Lower bounds from smaller clusters, for charges (+3, −2, +3, −2, −2) of masses (10, 5, 3, 1.5, 1)

Five point charges move in continuous three-dimensional space, with H = Σ pᵢ²/2mᵢ + Σᵢ<ⱼ qᵢqⱼ/rᵢⱼ and ħ = 1. Particles 1 to 5 have charges +3, −2, +3, −2, −2 and masses 10, 5, 3, 1.5, 1. E is the bottom of the spectrum, at zero total momentum. Labels such as 12 name groups of particles. Bound E by splitting H.

Bounds are rounded outwards (lower ones down, upper ones up). Gaps, and percentages of them, come from the printed numbers.

If H is split into pieces, E is at least the sum of their ground energies. An attraction −g/r with kinetic energy νk²/2, where the momentum k is conjugate to the separation, has the ground energy −g²/(2ν). An isolated pair has ν = 1/mᵢ + 1/mⱼ:
attracting pairs | g | ν | energy alone
12 | 6 | 0.3 | −60
14 | 6 | 23/30 | −23.48
15 | 6 | 1.1 | −16.36
23 | 6 | 8/15 | −33.75
34 | 6 | 1 | −18
35 | 6 | 4/3 | −13.5

Drop the repulsions (13, 24, 25, 45) and divide each particle's kinetic energy equally among its attractions. Rounded down, the pairs get ν₁₂ = 2/15; ν₁₄ = 11/30; ν₁₅ = 8/15; ν₂₃ = 0.2111; ν₃₄ = 4/9; ν₃₅ = 11/18, so E ≥ −½[36/(2/15) + 36/(11/30) + 36/(8/15) + 36/0.2111 + 36/(4/9) + 36/(11/18)] ≥ −373.07. Better, particle 1 gives all to 12; 2 gives all to 12; 3 gives all to 23; 4 gives 0.5 to 14 and 0.5 to 34; 5 gives 0.5 to 15 and 0.5 to 35. Then ν₁₂ = 0.3; ν₁₄ = ν₂₃ = ν₃₄ = 1/3; ν₁₅ = ν₃₅ = 0.5, and E ≥ −½[36/0.3 + 3 × 36/(1/3) + 2 × 36/0.5] = −294.00.

At zero total momentum p₁ can be eliminated, and any combination Σcₙpₙ with cⱼ − cᵢ = 1 (and c₁ = 0) is conjugate to the separation of i and j. A semidefinite program picks
k₁₂ = p₂ + 0.519p₃ + 0.315p₄ + 0.327p₅, ν₁₂ = 0.27
k₁₄ = 0.095p₂ + 0.217p₃ + p₄ + 0.127p₅, ν₁₄ = 0.49
k₁₅ = 0.059p₂ + 0.131p₃ + 0.075p₄ + p₅, ν₁₅ = 0.636
k₂₃ = −0.233p₂ + 0.767p₃ + 0.195p₄ + 0.195p₅, ν₂₃ = 0.388
k₃₄ = −0.051p₂ − 0.348p₃ + 0.652p₄ − 0.078p₅, ν₃₄ = 0.538
k₃₅ = −0.031p₂ − 0.221p₃ − 0.048p₄ + 0.779p₅, ν₃₅ = 0.672
To three decimals, Σνk² is 0.3p₂² + 0.433p₃² + 0.765p₄² + 1.099p₅² + 0.2p₂·p₃ + 0.2p₂·p₄ + 0.2p₂·p₅ + 0.2p₃·p₄ + 0.199p₃·p₅ + 0.2p₄·p₅, and twice the kinetic energy is 0.3p₂² + 0.433p₃² + 0.767p₄² + 1.1p₅² + 0.2p₂·p₃ + 0.2p₂·p₄ + 0.2p₂·p₅ + 0.2p₃·p₄ + 0.2p₃·p₅ + 0.2p₄·p₅. Unrounded, the latter minus the former is positive semidefinite. So E ≥ −½[36/0.27 + 36/0.49 + 36/0.636 + 36/0.388 + 36/0.538 + 36/0.672] ≥ −238.34.

A triple can also keep part of a repulsion. Each takes a positive part of the kinetic form, which fixes its three ν (rounded here, with their shares of the isolated values; the rest of each is spent in triples that lack that pair). Its energy is at least inf (hφ)/φ for its Hamiltonian h and any φ > 0 (Barta). Here log φ is a polynomial of 255 terms in compactified distances, and Bernstein expansions verify the infimum. With optimized shares:
124: potential −1.62/r₁₂ − 2.94/r₁₄ + 2.84/r₂₄, with ν₁₂ = 0.07926 (26%), ν₁₄ = 0.25814 (34%), ν₂₄ = 0.08060 (9.3%). Its pair 14 alone would have −16.74, and the triple is above −16.863.
125: potential −1.26/r₁₂ − 3.18/r₁₅ + 2.8/r₂₅, with ν₁₂ = 0.06140 (20%), ν₁₅ = 0.37582 (34%), ν₂₅ = 0.17970 (15%). Its pair 15 alone would have −13.45, and the triple is above −13.571.
145: potential −0.78/r₁₄ − 0.96/r₁₅ + 0.96/r₄₅, with ν₁₄ = 0.08407 (11%), ν₁₅ = 0.12715 (12%), ν₄₅ = 0.11746 (7.0%). Its pair 15 alone would have −3.624, and the triple is above −3.667.
123: potential −3.12/r₁₂ − 4.38/r₂₃ + 4.5/r₁₃, with ν₁₂ = 0.1561 (52%), ν₂₃ = 0.3064 (57%), ν₁₃ = 0.0492 (11%). Its pair 23 alone would have −31.31, and the triple is above −31.585.
234: potential −0.84/r₂₃ − 1.08/r₃₄ + 1.16/r₂₄, with ν₂₃ = 0.08333 (16%), ν₃₄ = 0.13681 (14%), ν₂₄ = 0.00975 (1.1%). Its pair 34 alone would have −4.263, and the triple is above −4.296.
235: potential −0.78/r₂₃ − 1.2/r₃₅ + 1.2/r₂₅, with ν₂₃ = 0.07664 (14%), ν₃₅ = 0.17622 (13%), ν₂₅ = 0.02437 (2.0%). Its pair 35 alone would have −4.086, and the triple is above −4.128.
345: potential −2.4/r₃₄ − 2.82/r₃₅ + 3.04/r₄₅, with ν₃₄ = 0.2960 (30%), ν₃₅ = 0.4086 (31%), ν₄₅ = 0.0574 (3.4%). Its pair 35 alone would have −9.731, and the triple is above −9.840.
134: potential −2.28/r₁₄ − 2.52/r₃₄ + 2.79/r₁₃, with ν₁₄ = 0.3215 (42%), ν₃₄ = 0.3780 (38%), ν₁₃ = 0.0023 (0.53%). Its pair 34 alone would have −8.400, and the triple is above −8.747.
135: potential −1.86/r₁₅ − 1.98/r₃₅ + 1.71/r₁₃, with ν₁₅ = 0.3974 (36%), ν₃₅ = 0.4277 (32%), ν₁₃ = 0.0006 (0.14%). Its pair 35 alone would have −4.583, and the triple is above −5.923.
So E ≥ −16.863 − 13.571 − 3.667 − 31.585 − 4.296 − 4.128 − 9.840 − 8.747 − 5.923 ≥ −98.62.

From above, 300 correlated Gaussians give E ≤ −82.40, in ball arithmetic. Relative to that energy:
pieces | E ≥ | gap | seconds
pairs, equal shares | −373.07 | 353% | –
pairs, tuned shares | −294.00 | 257% | –
pairs, mixed momenta | −238.34 | 189% | 0.05
triples | −98.62 | 20% | 210
Thus −98.62 ≤ E ≤ −82.40, from the row for triples. Triples close 90% of the gap that pairs leave.

The rest is uncertified. The triples' own trial energies add up to −97.65, so up to about 6.0% of their gap comes from bounding them, and the rest from the splitting. With the repulsions dropped, the best triples would give about −231. In the Gaussian state the repulsion is 19.1 (13), 9.28 (24), 9.08 (25) and 9.00 (45), or 30% of the pairs' gap of 155.94. Each triple's mean in that state exceeds its bound. The last column is the loss, relative to |E|, of the best splitting without that triple and its copies.
triple | mean | excess, over all copies | loss without it
124 | −15.443 | 1.420 | 12%
125 | −12.150 | 1.421 | 8.8%
145 | −0.596 | 3.071 | 1.1%
123 | −30.555 | 1.030 | 30%
234 | −2.749 | 1.547 | 2.6%
235 | −1.434 | 2.694 | 1.8%
345 | −7.912 | 1.928 | 6.6%
134 | −7.192 | 1.555 | 10%
135 | −4.373 | 1.550 | 5.6%

The relaxations' optimal ⟨1/r⟩, beside the Gaussian state's:
pairs | coupling | pairs' optimum | triples' optimum | Gaussians
12 | −6 | 22.2 | 14 | 19.8
13 | +9 | dropped | 2.6 | 2.12
14 | −6 | 12.2 | 5.4 | 2.41
15 | −6 | 9.43 | 4.3 | 2.34
23 | −6 | 15.5 | 6.8 | 2.19
24 | +4 | dropped | 2.0 | 2.32
25 | +4 | dropped | 1.7 | 2.27
34 | −6 | 11.2 | 4.8 | 5.35
35 | −6 | 8.93 | 4.1 | 3.15
45 | +4 | dropped | 1.2 | 2.25